Weighted clusters for the spin-1/2 Heisenberg model on a bond-depleted body-centred cubic lattice, J = (1, 0.2, 1, 0.5)

Spins 1/2 sit on an infinite body-centred cubic lattice with 3/20 of its bonds removed. Its 3D cell has five sites (A, B1, B2, C1, C2), and C1(1,0,0) is C1 shifted by (1,0,0) cells. Each cell's 17 bonds form four symmetry classes:
class 1, J₁ = 1: A–C1, A–C1(1,0,0), A–C1(0,−1,0), A–C2, A–C2(1,0,0), A–C2(1,1,0) (making sheets)
class 2, J₂ = 0.2: B1–C2(0,0,−1), B1–C2(1,0,−1), B1–C2(0,−1,−1), B2–C1, B2–C1(1,0,0), B2–C1(1,1,0) (making sheets)
class 3, J₃ = 1: B1–B2, B1–B2(0,−1,0), B1–B2(−1,−1,0) (making sheets)
class 4, J₄ = 0.5: A–B1, A–B2(0,0,1) (making three-site paths)
H = Σ J Sᵢ·Sⱼ counts each bond once, with ħ = 1. Bound the ground-state energy per site, e.

Bounds are rounded outwards (lower ones down, upper ones up). Unless stated otherwise, gaps and percentages come from the printed numbers.

Let c₁, c₂, c₃, c₄ be the means of ⟨S·S⟩ over each class. Then e = 1.2 c₁ + 0.24 c₂ + 0.6 c₃ + 0.2 c₄. Adding angular momenta shows 3c₃ + c₄ ≥ −3/2 on a four-arm star (B1, A, B2, B2(0,−1,0), B2(−1,−1,0)), 6c₁ ≥ −2 on a six-arm star (A, C1, C2, C1(1,0,0), C1(0,−1,0), C2(1,0,0), C2(1,1,0)) and 3c₂ + 3c₃ + c₄ ≥ −9/4 on a seven-arm star (B1, A, B2, B2(0,−1,0), C2(0,0,−1), B2(−1,−1,0), C2(1,0,−1), C2(0,−1,−1)). Multiplying by 0.12, 0.2 and 0.08 and summing gives e ≥ −0.7600.

Any state bounds e from above. These repeat a unit along the given cell vectors, perhaps with commuting or disjoint gates on top, so that interval arithmetic can evaluate them on the infinite lattice.
optimized unit | repeated by | e ≤
ten unentangled spins | (1,0,0) (0,1,2) (0,1,0) | −0.56 + 10⁻⁶
ten spins with 34 commuting gates exp(−iθSᶻSᶻ), one a bond, in local axes | (1,0,0) (0,1,2) (0,1,0) | −0.6721
one 14-site and one 6-site cluster | (1,2,2) (1,2,0) (1,0,0) | −0.6209
one 14-site and one 6-site cluster joined by two 4-site and four 3-site gates | (1,2,2) (1,2,0) (1,0,0) | −0.6620

For Anderson's cluster bound, spread one cell's total couplings, 6 for c₁, 1.2 for c₂, 3 for c₃ and 1 for c₄, over the matching terms in a cluster, to make an operator W. Averaged over its symmetry copies, ⟨W⟩ = 5e in the ground state, so e ≥ λ/5 for its lowest eigenvalue λ. The weights can be tuned, and other terms added with weights that cancel over equivalent places, since neither changes that average. These are six of 50 clusters tried with tuned weights, each the best trade-off of bound and simplicity in its size range, except V, picked as a weaker contrast:
I, a square with two of its 18 neighbours: A, C1, B2, C1(1,0,0), B1, C2(1,1,0)
II, a class-1 bond with six of its twelve neighbours: A, C1, B1, C2(1,0,0), B2, B2(−1,−1,0), C1(1,0,0), C1(0,−1,0)
III, B1 with four of its seven neighbours and six further sites: B1, A, B2, B2(0,−1,0), B2(−1,−1,0), C1, C1(1,0,0), C1(0,−1,0), C2, C2(1,0,0), C2(1,1,0)
IV, a class-4 bond with eleven of its 13 neighbours: A, B1, B2(0,−1,0), C1(1,0,0), C1(0,−1,0), C1, B2, B2(−1,−1,0), C2, C2(1,1,0), C2(1,0,−1), C2(0,−1,−1), C2(1,0,0)
V, a class-4 bond with four of its 13 neighbours and seven further sites: A, B1, B2(0,0,1), C2(0,0,−1), C2(1,0,−1), C2(0,−1,−1), A(0,0,−1), A(0,−1,−1), A(−1,−1,−1), C1(0,−1,−1), B1(0,0,1), B1(0,1,1), B1(1,1,1)
VI, B1 with its seven neighbours and six further sites: B1, A, B2, B2(0,−1,0), B2(−1,−1,0), C2(0,0,−1), C2(1,0,−1), C2(0,−1,−1), C1, C1(1,0,0), C1(0,−1,0), C2, C2(1,0,0), C2(1,1,0)

The table has certified lower bounds on e, with the number of free weights in brackets. The gap is from a row's best bound to the best trial state's energy, relative to that energy's magnitude, 0.6721.
cluster | sites | bonds by class | equal weights | tuned weights | added pair terms | added four-site terms | gap | seconds
I | 6 | 3+2+1+1 | −0.9815 | −0.9815 (1) | none free | none free | 46% | <0.1
II | 8 | 4+4+2+1 | −0.8481 | −0.8480 (3) | −0.8456 (5) | −0.8451 (22) | 26% | 0.2
III | 11 | 6+6+3+1 | −0.7629 | −0.7629 (1) | −0.7621 (2) | −0.7621 (10) | 13% | 0.3
IV | 13 | 6+8+3+1 | −0.7538 | −0.7399 (7) | −0.7373 (26) | not run | 9.7% | 2
V | 13 | 9+3+3+2 | −0.8662 | −0.8633 (2) | −0.8624 (3) | none free | 28% | 1
VI | 14 | 6+9+3+1 | −0.7507 | −0.7333 (2) | −0.7316 (5) | not run | 8.9% | 3
On VI, tuned weights close 22% of the gap from −0.7507 and added pair terms 2.2%. The 11 sites of III beat the 13 of V by 0.1003.

Number the sites of VI from 1 to 14. Each row's terms share its weight evenly.
for | terms | equal weight | mean in a ground state of that W | tuned weight
c₁ | 2–9, 2–10, 2–11 | 3 | −0.325 | 3
c₁ | 2–12, 2–13, 2–14 | 3 | −0.329 | 3
c₂ | 1–6, 1–7, 1–8 | 0.4 | −0.206 | 1.7
c₂ | 3–9, 3–10, 4–10, 4–11, 5–9, 5–11 | 0.8 | −0.338 | −0.5
c₃ | 1–3, 1–4, 1–5 | 3 | −0.398 | 3
c₄ | 1–2 | 1 | −0.245 | 1
Equal weights let c₂ be −0.338 on 3–9 but −0.206 on the equivalent 1–6. Tuning gives these two terms the weights −0.083 and 0.57, and both means become −0.275 in a mixture of the tuned W's lowest states. For total Sᶻ = 0, 1, 2, 3, 4, W's lowest levels are −3.6673, −3.6673, −3.6669, −3.6616, −3.6465, and no other sector goes below the least of them. With these rounded weights, interval Cholesky factorization proves W ≥ −3.6673, so e ≥ −0.7335. The table's −0.7333 comes from a separate certificate, with the weights tuned to seven decimals.

That optimum still tells apart operators that the lattice makes equivalent. Added terms equalize the sets (a) and (b) in turn.
set | added terms | mean just before its turn | weight
(a) | S·S on 1–9, 1–10, 1–11 | 0.235 | −1
(a) | S·S on 3–6, 3–7, 4–7, 4–8, 5–6, 5–8 | 0.244 | 1
(b) | S·S on 6–7, 6–8, 7–8 | 0.250 | 0.2
(b) | S·S on 9–10, 9–11, 10–11 | 0.247 | −1.19
(b) | S·S on 12–13, 12–14, 13–14 | 0.250 | 0.99
The six earlier weights are now 2.99, 3.01, 1.75, −0.55, 3, 1. With this rounding, W ≥ −3.6579, so e ≥ −0.7316, a gain of 0.0019. With unrounded weights, the two steps bring 77% and 23% of the gain.

So −0.7316 ≤ e ≤ −0.6721, which is 0.1121 to 0.1716 below the unentangled state's −0.56. Quantum Monte Carlo on 1080 sites at temperature 1/40 gives an uncertified −0.6840 ± 0.0001, 80% of the way from the lower bound to the upper.
uncertified mean | optimum of cluster VI | best trial state | difference × coefficient in e
c₁ | −0.3285 | −0.3075 | 0.0252
c₂ | −0.2819 | −0.2293 | 0.0126
c₃ | −0.3636 | −0.3363 | 0.0164
c₄ | −0.2573 | −0.2317 | 0.0051
The last column adds up to 0.0593, which differs from cluster VI's gap of 0.0595 owing to rounding.

Retuning cluster IV, without added terms, at other values of J₂ gives these bounds, beside its uncertified means:
J₂ | e ≥ | c₁ | c₂ | c₃ | c₄
−0.4 | −0.7285 | −0.33 | 0.20 | −0.41 | 0.06
−0.2 | −0.6833 | −0.33 | 0.18 | −0.41 | 0.02
0 | −0.6769 | −0.33 | −0.21 | −0.40 | −0.21
0.4 | −0.8170 | −0.33 | −0.34 | −0.35 | −0.25
0.6 | −0.9024 | −0.33 | −0.37 | −0.33 | −0.25
1 | −1.0874 | −0.32 | −0.40 | −0.29 | −0.24
Used as a trial state at another J₂, the original ground state has energy e + (1.2 c₂)(J₂ − 0.2), which can't be below that row's bound. Since e ≤ −0.6721, J₂ = 1 gives c₂ ≥ (−1.0874 + 0.6721)/0.96 ≥ −0.433 and J₂ = 0 gives c₂ ≤ (−0.6769 + 0.6721)/(−0.24) ≤ 0.020.